Partition function of an Ising spin glass on a random cubic graph

Spins σ = ±1 on sites a to j have H = −ΣJσσ′ over 15 bonds.
J = 1: ag, aj, bf, bh, ch, ci, df, ei
J = −1: ai, cd, dj
J = 3: eg, eh, fj
J = −3: bg
Bound ln Z at kT = 4.

Bounds are rounded outwards (lower ones down, upper ones up), and the gaps between them come from the printed numbers.

As a trial state, keep only the tree ai, bf, bg, cd, ch, ci, eg, eh, fj. Correlations multiply along it, with t₁ = tanh(1/4) = 0.2449 and t₃ = tanh(3/4) = 0.6351, so the other bonds' J⟨σσ⟩ are: ag via iche, −t₁³t₃²; aj via ichegbf, t₁⁴t₃⁴; bh via ge, −t₃³; df via chegb, t₁³t₃³; dj via chegbf, −t₁³t₃⁴; ei via hc, t₁²t₃. Gibbs–Bogoliubov adds (t₁²t₃ − t₃³ − t₁³t₃² + t₁³t₃³ − t₁³t₃⁴ + t₁⁴t₃⁴)/T to 10 ln 2 + 5 ln cosh(1/4) + 4 ln cosh(3/4), so ln Z ≥ 8.063. Retuning the tree's correlations gives 8.072, with eg moving most, to 0.58.

If a random tree contains each bond with probability ρ, then H is the mean of tree models with couplings J/ρ, and convexity bounds ln Z from above. With the two trees
ai, bf, bg, bh, cd, ci, df, eg, fj
ag, aj, bg, ch, dj, eg, eh, ei, fj
equally likely, ln Z ≤ 10 ln 2 + (11/2) ln cosh(1/2) + 3 ln cosh(3/4) + (1/2) ln cosh(3/2) ≤ 8.795. Weighting all spanning trees by Π|J| makes ρ = |J| times the effective resistance: it runs from about 0.43 on bh to 705/904 on fj. The unrounded values give 8.841.

Any n sites can hold Σρ ≤ n − 1, and within that limit the best ρ evens out |J|/ρ. Taking the densest part each time, and then contracting it, gives the bonds among b, e, g, h, with Σ|J| = 10 for three tree bonds; then fj, with Σ|J| = 3 for one tree bond; then the rest, with Σ|J| = 10 for five tree bonds. So ln Z ≤ 10 ln 2 + 3 ln cosh(5/6) + ln cosh(3/4) + 5 ln cosh(1/2) ≤ 8.730, whatever the signs.

Splitting Z by the relative signs of some spins merges them into one, which feels the sum of their fields. Each line bounds one branch's ln Z with its own best ρ, after any constant ΣJσσ′/T among the merged spins.
b = e: field f + 4h + i; 9 ln 2 + ln cosh(1) + ln cosh(3/4) + ln cosh(1/2) + 4 ln cosh(7/16) + ln cosh(1/4) ≤ 7.453
b = −e: field f − 6g − 2h − i; 9 ln 2 + ln cosh(3/2) + ln cosh(3/4) + 6 ln cosh(1/2) ≤ 8.073
b = e = a: field f + g + 4h + j; 8 ln 2 + ln cosh(1) + ln cosh(3/4) + 3 ln cosh(1/2) + 2 ln cosh(1/4) ≤ 6.6595
b = e = −a: field f − g + 4h + 2i − j; 8 ln 2 + ln cosh(1) + ln cosh(3/4) + 4 ln cosh(9/16) + ln cosh(1/4) ≤ 6.8702
b = −e = a: field f − 5g − 2h − 2i + j; 8 ln 2 + ln cosh(5/4) + ln cosh(3/4) + 5 ln cosh(11/20) ≤ 7.1602
b = −e = −a: field f − 7g − 2h − j; 8 ln 2 + ln cosh(7/4) + ln cosh(3/4) + 4 ln cosh(1/2) + ln cosh(1/4) ≤ 7.4015
The table sums Z over these branches and those of further splits, giving each its own retuned tree for the lower bound. The spins are picked greedily for the upper bound, in an untimed search. Gaps are relative to ln Z − 10 ln 2, which by enumeration is 1.264.
spins merged | ln Z ≥ | ln Z ≤ | gap | time
be | 8.103 | 8.504 | 32% | 0.08 s
bea | 8.143 | 8.449 | 24% | 0.1 s
beaf | 8.160 | 8.387 | 18% | 0.2 s
beafj | 8.177 | 8.232 | 4.4% | 0.3 s
beafjc | 8.195 | 8.196 | 0.079% | 0.05 s

Of one ring of 3 bonds, that one is frustrated; of three rings of 4 bonds, agei and bgeh are frustrated. Enumeration gives the levels −17 (×2), −15 (×6), −13 (×24), −11 (×48), … and ln Z = 8.195. Bethe's choice ρ = 1 gives 8.305, which the bounds already show to be too high. At other temperatures, without branching, ln Z is bounded as follows.
T | tree ≥ | exact | reweighted ≤
16 | 7.01 | 7.02 | 7.06
8 | 7.24 | 7.28 | 7.41
2 | 10.72 | 10.97 | 12.99
1 | 18.13 | 18.22 | 23.80